Quantum bond vibrations in an acyclic C₁₁H₁₃⁻ skeleton

In a Su–Schrieffer–Heeger model without Coulomb terms, 12 π electrons in all, each of spin ½, move on 11 carbon atoms, bonded along 1–2–3–4–5–6–7–8, 5–10–11, 7–9. The one-electron matrix h has −t on each of the 10 bonds, and each t is the coordinate of its own untruncated oscillator, with the potential (t − 1)²/κ and the quantum ω. In units of an unstrained bond's hopping, κ = 0.4 and ω = 0.1. Enclose the ground energy E, counted from the free oscillators' zero-point energy.

Bounds are rounded outwards (lower ones down, upper ones up), and both terms of a bond's energy are rounded so as to lower it. The tables' gaps come from the printed numbers.

At t = 1, det(x + h) = x(x² − 2)(x⁸ − 8x⁶ + 18x⁴ − 10x² + 1). The occupied Hückel levels are −2.109, −1.672, −1.414, −0.794, −0.357, 0, which give −12.692. A Lewis structure that doubles 1–2, 3–4, 5–6, 7–9, 10–11, at t = 1.4, gives E ≤ −5·2.4 = −12.

At any geometry the electrons' energy is at least −tr|X| + μ, with X = h − μ, and tr|X| ≤ tr(A + XA⁻¹X)/2 for every matrix A > 0. That is quadratic in the t's, so H lies above a set of softened harmonic oscillators. For μ = 0 and a diagonal A, each atom adds −A/2. A bond gains −ct², with c the mean of 1/A on its two atoms, and its ground energy is −c/(1 − κc) + (ω/2)(√(1 − κc) − 1).
A = 1.8, as in McClelland's bound, gives E ≥ −11·0.9 − 10(0.7143 + 0.006) = −17.103. Better, take A = 1.3 on the four atoms with one bond, 1.8 on the five atoms with two bonds and 2.2 on the two atoms with three bonds:
two bonds of type 1–2: c = 155/234, 1 − κc = 86/117, energy −0.9012 − 0.0072
two bonds of type 1–3: c = 175/286, 1 − κc = 108/143, energy −0.8102 − 0.0066
two bonds of type 2–2: c = 5/9, 1 − κc = 7/9, energy −0.7143 − 0.006
four bonds of type 2–3: c = 50/99, 1 − κc = 79/99, energy −0.633 − 0.0054
So E ≥ −(4·1.3 + 5·1.8 + 2·2.2)/2 − 2·0.9084 − 2·0.8168 − 2·0.7203 − 4·0.6384 = −16.7446.

From above, relaxing the bonds to t = 1 + κp, with p the bond order, moves the levels to −2.59, −2.08, −1.79, −1.10, −0.54, 0, at an elastic cost of 1.775. From the unrounded levels, that determinant gives E ≤ −14.444, and mixing in states with one phonon and one electron–hole pair gives E ≤ −14.464 (20 ms). The unrounded levels' HOMO–LUMO gap goes from 0.357 to 0.544. The tables give upper minus lower bound relative to the upper bound's gain over Hückel, here 1.772. The choice A = |X|, with μ at the Fermi level, makes the inequality exact at one geometry. At the relaxed one its diagonal is 1.22, 1.73, 1.60, 1.59, 1.94, 1.46, 2.09, 0.95, 0.95, 1.70, 1.26. The first two rows are worked above, and each later bound is a separate certificate with a full matrix A.
A | E ≥ | gap
a number | −17.103 | 149%
by number of bonds | −16.7446 | 129%
|X| with every t ≈ 1.25 | −14.741 | 16%
|X| at the relaxed geometry | −14.572 | 6.1%
optimized (20 ms) | −14.566 | 5.8%

At the relaxed geometry the comparison potential touches the true one and is convex, so for classical nuclei that geometry is the global minimum (to 10⁻⁶ in energy). The optimized A leaves frequencies of 0.48, 0.69, 0.71, 0.73, 0.76, 0.78, 0.85, 0.88, 0.89, 0.90 times ω. Against the determinant it loses 0.122, 3.8% of that in the potential's minimum and 96.2% in zero-point energy, while the phonon admixture gains 0.020. Uncertified:
bonds | Hückel p | relaxed t | mean t in the lower bound
1–2 | 0.87 | 1.36 | 1.35
2–3 | 0.48 | 1.17 | 1.18
3–4 | 0.79 | 1.33 | 1.32
4–5 | 0.46 | 1.17 | 1.17
5–6 | 0.72 | 1.31 | 1.30
5–10 | 0.42 | 1.15 | 1.15
6–7 | 0.43 | 1.16 | 1.16
7–8, 7–9 | 0.63 | 1.26 | 1.26
10–11 | 0.90 | 1.37 | 1.36

one change | range of relaxed t | E ≥, relaxed A | E ≥, optimized A | E ≤ | gap
ω = 0.03 | as above | −14.483 | −14.482 | −14.450 | 1.8%
ω = 0.3 | as above | −14.826 | −14.788 | −14.499 | 16%
ω = 0.5 | as above | −15.080 | −14.992 | −14.528 | 25%
ω = 1 | as above | −15.716 | −15.458 | −14.587 | 46%
κ = 0.1 | 1.04 to 1.09 | −13.162 | −13.161 | −13.131 | 6.8%
κ = 0.2 | 1.08 to 1.18 | −13.631 | −13.629 | −13.573 | 6.4%
κ = 0.3 | 1.12 to 1.28 | −14.101 | −14.097 | −14.017 | 6.0%
κ = 1.2 | 1.36 to 2.14 | unstable | −18.377 | −18.115 | 4.8%
κ = 1.5 | 1.42 to 2.44 | unstable | −19.840 | −19.516 | 4.7%